When does the finite-range well 1 − 2r² + 2r⁴ first bind in the s wave? Pointwise and averaged bounds

Take H = −∇² − g v(r) (ħ = 1, mass ½) in the continuum in three dimensions, with v(r) = 1 − 2r² + 2r⁴ for r < 1 and v = 0 beyond. Bound states with ℓ = 0 appear at g = g₁, g₂, …. Write the radial function at zero energy as f, and bound g₁ by iterating from f₀ = 1 − r²/3. Compare the start 1 − r⁴/5, and the case of ℓ = 1.

Bounds are rounded outwards (lower ones down, upper ones up), and Temple's parameter ρ is rounded down. Errors and gaps come from the printed numbers.

Let h = Gf be the bounded solution of −h″ − 2h′/r = v f on r ≤ 1 with h′(1) = −h(1), which joins on to the radial function 1/r outside. G has a positive kernel and eigenvalues 1/gⱼ, so g₁ lies between the extremes of f/Gf for any positive f (Collatz–Wielandt). Put fₙ₊₁ = Gfₙ.

v f₀ = 1 − 7r²/3 + 8r⁴/3 − 2r⁶/3
f₁ = 5/18 − r²/6 + 7r⁴/60 − 4r⁶/63 + r⁸/108
f₀/f₁ has its minimum 1/(5/18) = 18/5 = 3.6 at r = 0, and has an interior maximum just below 3.86 at r ≈ 0.79.
v f₁ = 5/18 − 13r²/18 + 181r⁴/180 − 397r⁶/630 + 1397r⁸/3780 − 55r¹⁰/378 + r¹²/54
f₂ = 16627/226800 − 5r²/108 + 13r⁴/360 − 181r⁶/7560 + 397r⁸/45360 − 127r¹⁰/37800 + 55r¹²/58968 − r¹⁴/11340
f₁/f₂ has its minimum (5/18)/(16627/226800) = 63000/16627 ≈ 3.7890 at r = 0, and has its maximum (164/945)/(62/1365) = 1066/279 ≈ 3.8208 at r = 1.

G is symmetric, so aᵢ₊ⱼ = ∫₀¹ r² v fᵢ fⱼ dr depends only on i + j, and each aₖ/aₖ₊₁ is a Rayleigh quotient above g₁.
a₀ = 1/3 − 8/15 + 31/63 − 14/81 + 2/99 = 4348/31185 ≈ 0.1394260
a₁ = 755512/20675655 ≈ 0.03654114, a₀/a₁ = 720681/188878 ≈ 3.815590
a₂ ≈ 0.00957929161, a₁/a₂ ≈ 3.814597
a₃ ≈ 0.00251130044, a₂/a₃ ≈ 3.814475
a₄ ≈ 0.000658363544, a₃/a₄ ≈ 3.814459

Temple's inequality needs a number ρ ≤ g₂. Here Tr G = ∫₀¹ r v dr = 1/3 ≈ 0.33333, so g₁ ≤ a₁/a₂ ≤ 3.815 gives g₂ ≥ 1/(1/3 − 1/3.815) ≥ 14. With ρ = 14, g₁ ≥ (ρaₖ₊₁ − aₖ)/(ρaₖ₊₂ − aₖ₊₁) if the numerator is positive, and k = 0 gives about 0.372150/0.0975689. The row for fₙ gives the extremes of fₙ₋₁/fₙ, and then Temple's lower and Rayleigh's upper bound from the unrounded moments up to a₂ₙ, each pair with its relative gap.

iterate | least ratio | greatest | gap/g₁ | Temple | Rayleigh | gap/g₁
f₁ | 3.60 | 3.860 | 6.8% | 3.81422 | 3.81460 | 0.010%
f₂ | 3.789 | 3.8208 | 0.83% | 3.8144525 | 3.8144586 | 0.00016%

A validated node count gives 3.814456089 < g₁ < 3.814456090, and g₂ ≈ 28.57. Measured from the middle of that interval, the last step divided the least ratio's error by 8.4 and Rayleigh's by 57.

Starting instead from f₀ = 1 − r⁴/5:
v f₀ = 1 − 2r² + 9r⁴/5 + 2r⁶/5 − 2r⁸/5
f₁ = 31/100 − r²/6 + r⁴/10 − 3r⁶/70 − r⁸/180 + r¹⁰/275
f₀/f₁ has its minimum 1/(31/100) = 100/31 ≈ 3.2258 at r = 0, and has its maximum (4/5)/(688/3465) = 693/172 ≈ 4.0291 at r = 1. Indeed f₀ − (100/31)f₁ = r²(57750 − 56133r² + 14850r⁴ + 1925r⁶ − 1260r⁸)/107415 ≥ 0.
v f₁ = 31/100 − 59r²/75 + 79r⁴/75 − 121r⁶/210 + 353r⁸/1260 − 2459r¹⁰/34650 − 91r¹²/4950 + 2r¹⁴/275
f₂ = 6283/75600 − 31r²/600 + 59r⁴/1500 − 79r⁶/3150 + 121r⁸/15120 − 353r¹⁰/138600 + 2459r¹²/5405400 + 13r¹⁴/148500 − r¹⁶/37400
f₁/f₂ has its minimum (31/100)/(6283/75600) = 23436/6283 ≈ 3.7301 at r = 0, and has its maximum (688/3465)/(329708/6381375) = 950300/247281 ≈ 3.8430 at r = 1.
a₀ = 1/3 − 2/5 + 8/35 + 4/45 − 19/275 − 2/325 + 2/375 = 203696/1126125 ≈ 0.1808822
a₁ = 88096/1865325 ≈ 0.04722823, a₀/a₁ = 4112113/1073670 ≈ 3.829960
a₂ ≈ 0.01237468, a₁/a₂ ≈ 3.816521
So a₁/a₂ gives g₁ ≤ 3.8166, an error of 0.056% instead of 0.0038%, and f₁/f₂ lies between 3.730 and 3.843, a gap of 3.0% instead of 0.83%.

For ℓ = 1, the radial function is r f, −h″ − 4h′/r = v f with h′(1) = −3h(1), and aᵢ₊ⱼ = ∫₀¹ r⁴ v fᵢ fⱼ dr. From f₀ = 1 − 3r²/5:
v f₀ = 1 − 13r²/5 + 16r⁴/5 − 6r⁶/5
f₁ = 7/90 − r²/10 + 13r⁴/140 − 8r⁶/135 + 3r⁸/220
f₀/f₁ has its minimum 1/(7/90) = 90/7 ≈ 12.857 at r = 0, and has an interior maximum just below 16.03 at r ≈ 0.88.
v f₁ = 7/90 − 23r²/90 + 113r⁴/252 − 841r⁶/1890 + 13217r⁸/41580 − 433r¹⁰/2970 + 3r¹²/110
f₂ = 39167/7484400 − 7r²/900 + 23r⁴/2520 − 113r⁶/13608 + 841r⁸/166320 − 13217r¹⁰/5405400 + 433r¹²/534600 − 3r¹⁴/26180
f₁/f₂ has its minimum (7/90)/(39167/7484400) = 582120/39167 ≈ 14.863 at r = 0, and has its maximum (52/2079)/(4682/2953665) = 258570/16387 ≈ 15.779 at r = 1.
a₀ = 1/5 − 16/35 + 119/225 − 78/275 + 18/325 = 9796/225225 ≈ 0.04349428
a₁ ≈ 0.0027737470, a₀/a₁ = 35596215/2270066 ≈ 15.68070
a₂ ≈ 0.00017714687, a₁/a₂ ≈ 15.65789
a₃ ≈ 0.000011318230, a₂/a₃ ≈ 15.65146
a₄ ≈ 7.2322688×10⁻⁷, a₃/a₄ ≈ 15.64963
Tr G = 1/9 ≈ 0.11111 and g₁ ≤ a₁/a₂ ≤ 15.66 allow ρ = 21.1. Temple's quotient at f₂ is about 0.0000616678/(3.94186×10⁻⁶), so the moments give 15.6443 ≤ g₁ ≤ 15.64963, while f₁/f₂ lies between 14.86 and 15.78. These gaps are 0.034% and 5.9% of the node count's g₁ ≈ 15.649.